Is there a bond in the 3dπ state of BeLi⁶⁺?

An electron in ℝ³ has H = −½Δ − 4/r_A − 3/r_B in atomic units, with A and B fixed R apart. In ξ = (r_A+r_B)/R and η = (r_B−r_A)/R, the level that becomes 3d in the united atom, 3dπ, has axial angular momentum m = 1, no node in ξ and one node in η. With its energy E(R), does W = E + 12/R have a well, or dip under its limit at infinite R?

Bounds are rounded outwards (lower ones down, upper ones up), with distances after "good to" rounded up. The percentage and the limit on t come from the printed numbers, and are rounded down.

2pπ and 3dπ never cross, so at large R they end at −2 (n = 2 on A) and −9/8 (n = 2 on B), 3dπ with parabolic numbers n₁ = 0, n₂ = 0. There W ≈ −9/8 + 8/R + 8/(3R³) (uncertified), which repels at long range through the charges 4 and 2 of the fragments.

With E = −2p²/R², 2r_Ar_B(H−E) is the sum of X = −∂(ξ²−1)∂ + 1/(ξ²−1) + p²(ξ²−1) − 7Rξ on ξ > 1 and Y = −∂(1−η²)∂ + 1/(1−η²) + p²(1−η²) − Rη on |η| < 1. X's lowest eigenvalue α and Y's second β grow with p and cancel at the level, so 3dπ lies above a trial energy exactly when α + β > 0 there. On Laguerre and Legendre series, X and Y are diagonal plus a sum of squares. Dropping the squares beyond a cut gives exact floors under α and β, and zeroing the coefficients beyond it gives ceilings. At R = 60, cuts at N Laguerre and L Legendre terms give:
N | L | W ≥ | W ≤ | above −9/8?
2 | 13 | −2.410 | −0.879 | undecided
2 | 15 | −1.470 | −0.941 | undecided
2 | 17 | −1.130 | −0.973 | undecided
2 | 19 | −1.023 | −0.986 | yes
2 | 21 | −0.998 | −0.990 | yes
2 | 24 | −0.993 | −0.991 | yes

By the virial theorem the product RE falls as R grows, with slope −⟨−½Δ⟩. So a floor under E at R keeps W ≥ −9/8 inwards as far as (RE + 12)/(−9/8). From R = 60:
E(60) ≥ −1.2, so RW ≥ 60×(−1.2) + 12 = −60, good to 53.4.
E(53.4) ≥ −1.2, so RW ≥ 53.4×(−1.2) + 12 = −52.08, good to 46.3.
E(46.3) ≥ −1.22, so RW ≥ 46.3×(−1.22) + 12 = −44.486, good to 39.6.
E(39.6) ≥ −1.23, so RW ≥ 39.6×(−1.23) + 12 = −36.708, good to 32.7.
E(32.7) ≥ −1.25, so RW ≥ 32.7×(−1.25) + 12 = −28.875, good to 25.7.
E(25.7) ≥ −1.29, so RW ≥ 25.7×(−1.29) + 12 = −21.153, good to 18.9.
E(18.9) ≥ −1.34, so RW ≥ 18.9×(−1.34) + 12 = −13.326, good to 11.9.
E(11.9) ≥ −1.47, so RW ≥ 11.9×(−1.47) + 12 = −5.493, good to 4.9.
E(4.9) ≥ −1.95, so RW ≥ 4.9×(−1.95) + 12 = 2.445, which isn't negative.
These 9 steps (60 ms) prove W ≥ −9/8 for all R ≤ 60. They exclude neither a well above −9/8 nor one beyond 60. The 8/R alone would allow steps of 8/(9/8) ≈ 7.11; the first is 6.6, and the shortest but the last 6.6.

At R = 60, E ≤ −1.1916 lies at least 0.0666 under −9/8, which is at least 33.3% of the repulsion 12/60. Multiplying both charges by t and dividing R by t multiplies E by t² and the repulsion by t³, so 3dπ would dip under its limit for t < 0.333.